A massless particle in a power-law potential in two dimensions: local-energy bounds for a nonlocal operator

In the continuum in two dimensions (ħ = c = 1), H = |p| + V(r), where |p| = √(−∇²) and V = r^(5/2). Bound the lowest level E for m = 0, |m| = 1 and |m| = 3. Gaps are relative to the kinetic energy.

Bounds are rounded outwards (lower ones down, upper ones up). Gaps come from the printed numbers.

Dividing out r^|m| turns each sector into the radial problem in D = 2 + 2|m| dimensions. The kernel of |p| is negative off the diagonal, so Barta's inequality survives: E ≥ inf L, with L = V + (|p|ψ)/ψ, for any positive ψ. Take ψ = z^h Q(z), with z = a²/(a² + r²), h = (D + 1)/2 and a polynomial Q. Since z^h is the Poisson kernel, |p| acts on it by a derivative in a, and further derivatives give |p|z^(h+j) = z^h Tⱼ(z)/a, with T₀ = 2hz − 1 and Tⱼ₊₁ = Tⱼ + [Tⱼ/2 − (1 − z)(hTⱼ + zTⱼ′)]/(h + j). For each number of terms, a is chosen anew and linear programs choose Q, which is rounded to integers, and interval arithmetic proves each infimum. The tables show L at a few radii, the Ritz upper bound from the same functions, and the gap between the two bounds.

For m = 0, D = 2, and the recursion starts with T₀ = −1 + 3z, T₁ = −1/3 − 2z + 5z², T₂ = −1/5 − 3z/5 − 3z² + 7z³ and T₃ = −1/7 − 12z/35 − 6z²/7 − 4z³ + 9z⁴.
- a = 1.2 and Q = 1 give L = V + (−5 + 15z)/6 ≥ 1.43, tightest at r ≈ 0.66. This ψ has ⟨|p|⟩ = 5/6 and ⟨V⟩ ≈ 2.1901.
- a = 1.5 and Q = 1 + 2928z give L = V + (−1954 − 11706z + 29280z²)/(3Q) ≥ 1.54, tightest at r ≈ 0.73.
- a = 2 and Q = 1 − 6z + 10z² give L = V + (−1 + 9z − 60z² + 70z³)/(2Q) ≥ 1.646, tightest at r ≈ 0.75.
- a = 1.5 and Q = 2 − 23z + 89z² − 49z³ give L = V + (−154 + 462z − 10200z² + 24570z³ − 13230z⁴)/(45Q) ≥ 1.692, tightest at r ≈ 0 and 0.93.
- a = 2 and Q = 1 + 1257z − 4811z² + 1031z³ + 16213z⁴ − 10539z⁵ give L ≥ 1.7225, tightest at r ≈ 0.28 and 0.91.
terms | L(0.12) | L(0.4) | L(0.8) | L(1.5) | L(4) | lower | upper | gap | lower bound's time
1 | 1.65 | 1.52 | 1.47 | 2.90 | 31.37 | 1.43 | 3.024 | 130% | 8 ms
2 | 1.76 | 1.64 | 1.55 | 2.64 | 29.28 | 1.54 | 1.803 | 21% | 0.2 s
3 | 1.788 | 1.711 | 1.649 | 2.172 | 29.40 | 1.646 | 1.7518 | 8.6% | 0.2 s
4 | 1.696 | 1.722 | 1.700 | 1.989 | 21.08 | 1.692 | 1.7298 | 3.1% | 0.3 s
6 | 1.7251 | 1.7234 | 1.7234 | 1.7603 | 28.53 | 1.7225 | 1.72695 | 0.36% | 0.4 s
With up to eight terms Ritz reaches 1.72693, which leaves a gap of 0.36% of the kinetic energy, itself about 1.23.

For |m| = 1, D = 4, and the recursion starts with T₀ = −1 + 5z, T₁ = −1/5 − 2z + 7z², T₂ = −3/35 − 3z/7 − 3z² + 9z³ and T₃ = −1/21 − 4z/21 − 2z²/3 − 4z³ + 11z⁴.
- a = 1.2 and Q = 1 give L = V + (−5 + 25z)/6 ≥ 2.6, tightest at r ≈ 0.90. This ψ has ⟨|p|⟩ = 5/3 and ⟨V⟩ ≈ 1.8479.
- a = 1.5 and Q = 1 + 3322z give L = V + (−6654 − 66390z + 232540z²)/(15Q) ≥ 2.68, tightest at r ≈ 0.90.
- a = 2 and Q = 4 − 19z + 24z² give L = V + (−79 + 1670z − 7175z² + 7560z³)/(70Q) ≥ 2.837, tightest at r ≈ 0.95.
- a = 2 and Q = 11 − 50z + 70z² − 23z³ give L = V + (−124 + 2717z − 11438z² + 15162z³ − 5313z⁴)/(42Q) ≥ 2.856, tightest at r ≈ 0.82.
- a = 1.5 and Q = 128 − 1018z + 2654z² − 1813z³ − 156z⁴ + 366z⁵ give L ≥ 2.9007, tightest at r ≈ 0.53, 1.1 and 2.0.
terms | L(0.15) | L(0.5) | L(1) | L(2) | L(5) | lower | upper | gap | lower bound's time
1 | 3.28 | 2.89 | 2.63 | 5.93 | 55.30 | 2.6 | 3.515 | 44% | 8 ms
2 | 3.16 | 2.90 | 2.70 | 5.63 | 53.35 | 2.68 | 2.971 | 14% | 0.2 s
3 | 3.113 | 2.965 | 2.840 | 3.007 | 56.17 | 2.837 | 2.9497 | 5.4% | 0.2 s
4 | 2.973 | 2.894 | 2.870 | 3.302 | 56.22 | 2.856 | 2.9152 | 2.8% | 0.3 s
6 | 2.9527 | 2.9014 | 2.9028 | 2.9008 | 55.99 | 2.9007 | 2.91027 | 0.46% | 0.4 s
With up to eight terms Ritz reaches 2.91018, which leaves a gap of 0.46% of the kinetic energy, itself about 2.08.

For |m| = 3, D = 8, and the recursion starts with T₀ = −1 + 9z, T₁ = −1/9 − 2z + 11z², T₂ = −1/33 − 3z/11 − 3z² + 13z³ and T₃ = −5/429 − 12z/143 − 6z²/13 − 4z³ + 15z⁴.
- a = 1.2 and Q = 1 give L = V + (−5 + 45z)/6 ≥ 4.49, tightest at r ≈ 1.2. This ψ has ⟨|p|⟩ = 10/3 and ⟨V⟩ ≈ 1.7061.
- a = 1.5 and Q = 1 + 3876z give L = V + (−2590 − 46458z + 255816z²)/(9Q) ≥ 4.58, tightest at r ≈ 1.1.
- a = 2 and Q = 3 − 14z + 17z² give L = V + (−194 + 4986z − 20295z² + 21879z³)/(198Q) ≥ 4.762, tightest at r ≈ 1.1.
- a = 2 and Q = 3 − 14z + 20z² − 7z³ give L = V + (−2534 + 64521z − 271260z² + 370656z³ − 135135z⁴)/(2574Q) ≥ 4.784, tightest at r ≈ 1.1.
- a = 1.5 and Q = 260 − 2251z + 7094z² − 9514z³ + 5827z⁴ − 1349z⁵ give L ≥ 4.8275, tightest at r ≈ 0.71 and 1.2.
terms | L(0.2) | L(0.6) | L(1.2) | L(2.5) | L(6) | lower | upper | gap | lower bound's time
1 | 6.48 | 5.45 | 4.49 | 10.45 | 87.64 | 4.49 | 5.040 | 16% | 8 ms
2 | 5.81 | 5.18 | 4.59 | 10.21 | 86.03 | 4.58 | 4.878 | 8.6% | 0.1 s
3 | 5.312 | 5.022 | 4.765 | 8.325 | 88.53 | 4.762 | 4.8748 | 3.3% | 0.2 s
4 | 5.063 | 4.896 | 4.796 | 10.416 | 88.52 | 4.784 | 4.8444 | 1.8% | 0.3 s
6 | 4.969 | 4.8321 | 4.8275 | 9.230 | 88.45 | 4.8275 | 4.83740 | 0.29% | 0.6 s
With up to eight terms Ritz reaches 4.83712, which leaves a gap of 0.28% of the kinetic energy, itself about 3.45.

The step from m = 0 to |m| = 1 is between 1.173 and 1.188.